Ground-space overlaps and the gap of a qutrit chain with a matrix-product ground state

On an infinite chain with the states |0⟩, |1⟩, |2⟩, Ω has amplitudes ⋯A(s₁)A(s₂)⋯, where
A(0) = [[1,−1], [1,−2]]
A(1) = [[2,−2], [1,1]]
A(2) = [[1,−1], [−1,−1]]
In H = Σhᵢ, each h projects 2 adjacent sites on the kernel of their density matrix in Ω. Bound the bulk gap Δ.

All bounds are rounded outwards (lower ones down, upper ones up). Percentages come from the printed bounds.

The entries of A(s₁)A(s₂) give the 2-site states that occur in Ω:
(1,1): |01⟩ + 2|02⟩ + 2|11⟩ + 4|12⟩ + |21⟩ + 2|22⟩
(1,2): |00⟩ − 3|01⟩ + 2|10⟩ − 6|11⟩ + |20⟩ − 3|21⟩
(2,1): −|00⟩ + 3|02⟩ + 2|10⟩ + 3|11⟩ − 2|20⟩ − 3|21⟩
(2,2): 3|00⟩ − 4|01⟩ + |02⟩ − 3|10⟩ − |11⟩ − 2|12⟩ + 3|20⟩ + |21⟩ + 2|22⟩
They span 4 of 9 dimensions. Products of length 2 span all 2×2 matrices and 3 sites have exactly 4 zero-energy states. So on any longer stretch those differ only by their end indices, and Ω is the infinite chain's only one.

Lower bounds. Let εₘ be the least nonzero level of m consecutive terms with open ends. Terms more than 1 apart commute, so their products are ≥ 0, and ‖h‖ ≤ 1. Squaring the block and adding its translates, as Knabe did, then gives Δ ≥ (mεₘ − 1)/(m − 1). Gosset and Mozgunov's weights j(m + 1 − j) on the terms give (35/32)(ε₅ − 1/7) at m = 5. A semidefinite program also finds a γ for which H² − γH splits into positive m-term pieces and positive distant products, so Δ ≥ γ.
m | largest matrix | εₘ ≥ | Knabe | Gosset–Mozgunov | unknowns in the program | γ | seconds
2 | 27 | 0.2486 | none | none | 15 | 0.166 | 0.01
3 | 81 | 0.2566 | none | none | 276 | 0.2376 | 0.09
4 | 243 | 0.2500 | none | 5/84 | 3003 | 0.24412 | 9
5 | 729 | 0.2518 | 0.0647 | 0.119 | – | not run | 0.5

The transfer map E(X) = ΣA(s)XA(s)ᵀ is [[6,−6,−6,6], [2,−1,−2,1], [2,−2,−1,1], [3,0,0,6]] on X₁₁,X₁₂,X₂₁,X₂₂. From (x − 1)(x − 9)(x² + 6) = 0 its top eigenvalue is λ = 9, with left eigenvector L = [[6,−3], [−3,10]] and right R = [[4,1], [1,4]]. The next in modulus is 2.449e^(±0.50πi), so the correlation length is 0.768.

Inner products of n-site ground states are entries of Eⁿ:
E²: [[30,−18,−18,60], [9,−7,−8,15], [9,−8,−7,15], [36,−18,−18,54]]
E³: [[288,−126,−126,504], [69,−31,−32,129], [69,−32,−31,129], [306,−162,−162,504]]
E⁴: [[2736,−1350,−1350,4500], [675,−319,−320,1125], [675,−320,−319,1125], [2700,−1350,−1350,4536]]
E⁵: [[24516,−12366,−12366,40716], [6147,−3091,−3092,10161], [6147,−3092,−3091,10161], [24408,−12150,−12150,40716]]
They fix δ = ‖G_XY G_YZ − G_XYZ‖, where G projects on the zero-energy states of adjacent stretches X, Y, Z. Following Fannes, Nachtergaele and Werner, cover the chain by blocks XY of m terms, s = |X| = |Z| sites apart. Each is at least εₘ(1 − G), and those projectors add up to an operator with gap at least 1 − 2δ. Averaging over the s placements gives Δ ≥ (s/m)εₘ(1 − 2δ):
2+1+2 sites: δ ≤ 0.723, no bound
2+2+2 sites: δ ≤ 0.08, Δ ≥ (2/3)·0.2566·0.84 ≥ 0.143
3+2+3 sites: δ ≤ 0.0792, Δ ≥ (3/4)·0.2500·0.8416 ≥ 0.157
3+3+3 sites: δ ≤ 0.0519, Δ ≥ (3/5)·0.2518·0.8962 ≥ 0.135
Nachtergaele's martingale method instead sorts an excitation by the leftmost site Z at which it leaves the ground space. If YZ has n sites and m terms, X is infinite and δ√n < 1, then Δ ≥ εₘ(1 − δ√n)²/m:
∞+2+1 sites: δ ≤ 0.0814, δ√3 ≤ 0.141, Δ ≥ 0.2486·0.859²/2 ≥ 0.0917
∞+3+1 sites: δ ≤ 0.0516, δ√4 ≤ 0.104, Δ ≥ 0.2566·0.896²/3 ≥ 0.0686
∞+4+1 sites: δ ≤ 0.00581, δ√5 ≤ 0.013, Δ ≥ 0.2500·0.987²/4 ≥ 0.0608
∞+5+1 sites: δ ≤ 0.00383, δ√6 ≤ 0.01, Δ ≥ 0.2518·0.99²/5 ≥ 0.0493

One site has density matrix [[142,−32,59], [−32,244,−28], [59,−28,136]]/522. A single mode Σₓe^(ikx)(Oₓ − ⟨O⟩)Ω is orthogonal to Ω, so Δ is at most its energy f/S, where f and S are the Fourier sums over all x of ⟨O₀†HOₓ⟩ and of the connected Cₓ = ⟨O₀†Oₓ⟩. Cₓ and S come from unrounded values:
O | ⟨O⟩ | C₀, C₁, C₂ | f | k | S | Δ ≤
|0⟩⟨0| | 71/261 | 0.198, −80/7569, 0.0225 | 0.2314 − 0.009402 cos k | π | 610/2349 | 0.928
|0⟩⟨1| | −16/261 | 0.464, 0.0514, −0.0196 | 0.602 + 0.100 cos k | π/2 | 0.507 | 1.19
|0⟩⟨2| | 59/522 | 0.248, −0.0189, 0.00309 | 0.375 − 0.0476 cos k | π | 0.293 | 1.45
|1⟩⟨0| | −16/261 | 0.268, 0.0514, −0.0196 | 0.1604 + 0.06507 cos k | π/2 | 0.3113 | 0.516
|1⟩⟨1| | 122/261 | 0.249, −62/7569, −0.00715 | 0.278 − 0.0565 cos k | 0 | 0.220 | 1.01
|1⟩⟨2| | −14/261 | 0.258, 91/7569, −0.0155 | 0.1924 + 0.01664 cos k | π/2 | 0.2911 | 0.661
|2⟩⟨0| | 59/522 | 0.259, −0.0189, 0.00309 | 0.347 − 0.0699 cos k | 0 | 0.225 | 1.24
|2⟩⟨1| | −14/261 | 0.465, 91/7569, −0.0155 | 0.48846 + 0.0054571 cos k | π/2 | 0.49795 | 0.981
|2⟩⟨2| | 68/261 | 0.193, −140/7569, 0.00468 | 0.2227 + 0.01361 cos k | π | 0.2358 | 0.887
Optimizing a plane wave of one tensor that replaces the A's on 1, 2, 3, 4, 5 sites (8, 24, 72, 216, 648 parameters, 3 s) gives Δ ≤ 0.2483, 0.2453, 0.24474, 0.24472, 0.24472 at k = π/2.

So 0.24412 ≤ Δ ≤ 0.24472, a width of 0.25% of the upper bound. Overlapping blocks reach 64% of the upper bound, and the martingale method 37%.